Lower bounds from smaller clusters, for α α p̄ p̄ K⁻

Five point charges move in continuous three-dimensional space, with H = Σ pᵢ²/2mᵢ + Σᵢ<ⱼ qᵢqⱼ/rᵢⱼ and ħ = 1. Particles 1 to 5 are α, α, p̄, p̄, K⁻, with charges +2, +2, −1, −1, −1 and masses 35.28, 35.28, 8.88, 8.88, 4.672 in muon masses, so that energies are in muonic hartree. Only Coulomb forces act, and nothing decays. E is the bottom of the spectrum, at zero total momentum, with identical particles symmetric in space. Labels such as 13 name groups of particles. Bound E by splitting H.

Bounds are rounded outwards (lower ones down, upper ones up), with each ν in the sums over pairs rounded down. Gaps, and percentages of them, come from the printed numbers.

If H is split into pieces, E is at least the sum of their ground energies. An attraction −g/r with kinetic energy νk²/2, where the momentum k is conjugate to the separation, has the ground energy −g²/(2ν). An isolated pair has ν = 1/mᵢ + 1/mⱼ:
attracting pairs | g | ν | energy alone
13, 14, 23, 24 | 2 | 1/35.28 + 1/8.88 | −14.19
15, 25 | 2 | 1/35.28 + 1/4.672 | −8.251

Drop the repulsions (12, 34, 35, 45) and divide each particle's kinetic energy equally among its attractions. Rounded down, the pairs get ν₁₃ = ν₁₄ = ν₂₃ = ν₂₄ = 0.06575; ν₁₅ = ν₂₅ = 0.1164, so E ≥ −½[4 × 4/0.06575 + 2 × 4/0.1164] ≥ −156.04. Better, particle 1 gives 0.5 to 13 and 0.5 to 14; 2 gives 0.5 to 23 and 0.5 to 24; 3 gives 0.5 to 13 and 0.5 to 23; 4 gives 0.5 to 14 and 0.5 to 24; 5 gives 0.5 to 15 and 0.5 to 25. Then ν₁₃ = ν₁₄ = ν₂₃ = ν₂₄ = 0.07047; ν₁₅ = ν₂₅ = 0.1070, and E ≥ −½[4 × 4/0.07047 + 2 × 4/0.1070] ≥ −150.91.

At zero total momentum p₁ can be eliminated, and any combination Σcₙpₙ with cⱼ − cᵢ = 1 (and c₁ = 0) is conjugate to the separation of i and j. A semidefinite program picks
k₁₃ = 0.36p₂ + p₃ + 0.226p₄ + 0.23p₅, ν₁₃ = 0.0937
k₁₄ = 0.36p₂ + 0.226p₃ + p₄ + 0.23p₅, ν₁₄ = 0.0937
k₁₅ = 0.172p₂ + 0.11p₃ + 0.11p₄ + p₅, ν₁₅ = 0.1358
k₂₃ = −0.36p₂ + 0.64p₃ − 0.135p₄ − 0.13p₅, ν₂₃ = 0.0937
k₂₄ = −0.36p₂ − 0.135p₃ + 0.64p₄ − 0.13p₅, ν₂₄ = 0.0937
k₂₅ = −0.172p₂ − 0.062p₃ − 0.062p₄ + 0.828p₅, ν₂₅ = 0.1358
To three decimals, Σνk² is 0.057p₂² + 0.141p₃² + 0.141p₄² + 0.242p₅² + 0.057p₂·p₃ + 0.057p₂·p₄ + 0.057p₂·p₅ + 0.057p₃·p₄ + 0.056p₃·p₅ + 0.056p₄·p₅, and twice the kinetic energy is 0.057p₂² + 0.141p₃² + 0.141p₄² + 0.242p₅² + 0.057p₂·p₃ + 0.057p₂·p₄ + 0.057p₂·p₅ + 0.057p₃·p₄ + 0.057p₃·p₅ + 0.057p₄·p₅. Unrounded, the latter minus the former is positive semidefinite. So E ≥ −½[4 × 4/0.0937 + 2 × 4/0.1358] ≥ −114.84.

A triple can also keep part of a repulsion. Each takes a positive part of the kinetic form, which fixes its three ν (rounded here, with their shares of the isolated values; the rest of each is spent in triples that lack that pair). Its energy is at least inf (hφ)/φ for its Hamiltonian h and any φ > 0 (Barta). Here log φ is a polynomial of 255 terms in compactified distances, and Bernstein expansions verify the infimum. With optimized shares:
134 (and likewise 234): potential −0.42/r₁₃ − 0.42/r₁₄ + 0.5/r₃₄, with ν₁₃ = 0.02501 (18%), ν₁₄ = 0.02501 (18%), ν₃₄ = 0.00089 (0.40%). Its pair 13 alone would have −3.527, and the triple is above −3.549.
135 (and likewise 145, 235, 245): potential −0.36/r₁₃ − 0.48/r₁₅ + 0.5/r₃₅, with ν₁₃ = 0.02201 (16%), ν₁₅ = 0.03913 (16%), ν₃₅ = 0.00602 (1.8%). Its pair 15 alone would have −2.944, and the triple is above −2.974.
123 (and likewise 124): potential −1.22/r₁₃ − 1.22/r₂₃ + 1.48/r₁₂, with ν₁₃ = 0.08349 (59%), ν₂₃ = 0.08349 (59%), ν₁₂ = 0.00063 (1.1%). Its pair 13 alone would have −8.914, and the triple is above −8.961.
125: potential −1.04/r₁₅ − 1.04/r₂₅ + 1.04/r₁₂, with ν₁₅ = 0.1300 (54%), ν₂₅ = 0.1300 (54%), ν₁₂ < 0.0001. Its pair 15 alone would have −4.160, and the triple is above −5.033.
So E ≥ −2 × 3.549 − 4 × 2.974 − 2 × 8.961 − 5.033 ≥ −41.95.

From above, 300 correlated Gaussians give E ≤ −32.57, in ball arithmetic. Relative to that energy:
pieces | E ≥ | gap | seconds
pairs, equal shares | −156.04 | 379% | –
pairs, tuned shares | −150.91 | 363% | –
pairs, mixed momenta | −114.84 | 253% | 0.02
triples | −41.95 | 29% | 94
Thus −41.95 ≤ E ≤ −32.57, from the row for triples. Triples close 89% of the gap that pairs leave.

The rest is uncertified. The triples' own trial energies add up to −41.62, so up to about 3.5% of their gap comes from bounding them, and the rest from the splitting. With the repulsions dropped, the best triples would give about −110. In the Gaussian state the repulsion is 19.8 (12), 5.89 (34) and 10.2 (35, 45), or 44% of the pairs' gap of 82.27. Each triple's mean in that state exceeds its bound. The last column is the loss, relative to |E|, of the best splitting without that triple and its copies.
triple | mean | excess, over all copies | loss without it
134 (×2) | −2.397 | 2.304 | 12%
135 (×4) | −1.723 | 5.004 | 23%
123 (×2) | −8.387 | 1.148 | 94%
125 | −4.115 | 0.918 | 17%

The relaxations' optimal ⟨1/r⟩, beside the Gaussian state's:
pairs | coupling | pairs' optimum | triples' optimum | Gaussians
12 | +4 | dropped | 4.0 | 4.94
13, 14, 23, 24 | −2 | 21.3 | 9.7 | 9.49
15, 25 | −2 | 14.7 | 6.9 | 6.27
34 | +1 | dropped | 2.3 | 5.89
35, 45 | +1 | dropped | 1.8 | 5.11